A wire network of four cells at flux 1/2 per square

· 1 1 1 ·
· 1 1 1 ·
2 1 1 3 4
· 1 1 · ·

Equal digits mark the unit squares of one cell, and thin wires follow the cells' outlines. With f = 1/2 flux quanta per square, bound the lowest eigenvalue λ of (−i d/ds − a)², where a is the vector potential along a wire and junctions are Kirchhoff. In a superconductor, λ sets the Little–Parks shift of Tc.

Bounds are rounded outwards (lower ones down, upper ones up). Percentages come from the printed bounds.

From the picture's lower left corner, the junctions are at A(1, 2), B(4, 2), C(1, 1), D(3, 1), E(4, 1). A ring of length P whose flux is δ from an integer costs at least (2πδ/P)². Share out each wire's kinetic energy among rings:

cells enclosed | wires | P | flux | level | share | share×level ≥
2 | AC AC′ | 4 | 1/2 | π²/16 | 1/6 | 0.1028
3 | BD BE DE | 4 | 1/2 | π²/16 | 1/6 | 0.1028
4 | BE BE′ | 4 | 1/2 | π²/16 | 1/6 | 0.1028
1, 2 | AB AC′ BD CD | 16 | 11/2 | π²/256 | 1/3 | 0.0128
1, 3 | AB AC BE CD DE | 14 | 11/2 | π²/196 | 2/3 | 0.0335

No wire's shares may exceed 1 in all, and each wire collects share×level from every ring through it. The phase θ is for later.

wire | cells beside it | ℓ | θ = 2πf∫x dy | share used | cost per probability
AB | 1 | 7 | −6π | 1 | 0.0128 + 0.0335 = 0.0463
AC | 1, 2 | 1 | −π | 5/6 | 0.1028 + 0.0335 = 0.1363
AC′ | 2 | 3 | 0 | 1/2 | 0.1028 + 0.0128 = 0.1156
BD | 1, 3 | 2 | −3π | 1/2 | 0.1028 + 0.0128 = 0.1156
BE | 3, 4 | 1 | −4π | 1 | 0.1028 + 0.1028 + 0.0335 = 0.2391
BE′ | 4 | 3 | −5π | 1/6 | 0.1028
CD | 1 | 4 | 2π | 1 | 0.0128 + 0.0335 = 0.0463
DE | 3 | 1 | 0 | 5/6 | 0.1028 + 0.0335 = 0.1363

The cheapest wire bounds the whole, so λ ≥ 0.0463, set by AB and CD. From above, London's trial state has constant modulus. If its phase winds (5, 0, 1, 0) times around the cells, its loop currents 2πj obey Kirchhoff's equations, with lengths as resistances and winding − flux as the source:

14j₁ − j₂ − 2j₃ = 5 − 5
−j₁ + 4j₂ = −1/2
−2j₁ + 4j₃ − j₄ = 1 − 1/2
−j₃ + 4j₄ = −1/2

Thus j ≈ (0.00591, −0.12352, 0.10315, −0.09921), and Σj×(right side) ≈ 0.1629. Times 4π², over the total length 22, this gives λ ≤ 0.2924. The windings (5, 0, 0, 1) give the next-lowest value, 0.3066.

Solving on each wire gives an exact count. The levels below k² number Σ⌊kℓ/π⌋ plus the negative pivots of the Hermitian matrix with diagonal Σ cot kℓ and off-diagonals −Σexp(iθ)/sin kℓ.

Here every kℓ is below π, so only the pivots count.

k | pivots, A to E | count
0.3492 | 2.13, 2.18, 1.26, 0.031, 3.68 | 0
0.3493 | 2.13, 2.17, 1.26, −0.0060, 3.87 | 1

The count gives 0.121940 ≤ λ ≤ 0.122011. The rings reach 38% of that upper bound, and London's exceeds it by 140%.

The three methods at this and other fields:

flux f | rings' bound, best shares | λ | London's bound | windings
1/12 | 0.00444 | 0.0121 to 0.0122 | 0.0126 | (1, 0, 0, 0)
1/6 | 0.0177 | 0.0440 to 0.0441 | 0.0504 | (2, 0, 0, 0)
1/4 | 0.0400 | 0.0826 to 0.0827 | 0.114 | (3, 0, 0, 0)
1/3 | 0.0219 | 0.110 to 0.111 | 0.202 | (4, 0, 0, 0)
5/12 | 0.0338 | 0.120 to 0.121 | 0.266 | (4, 0, 1, 0)
1/2 | 0.0486 | 0.121940 to 0.122011 | 0.293 | (5, 0, 1, 0)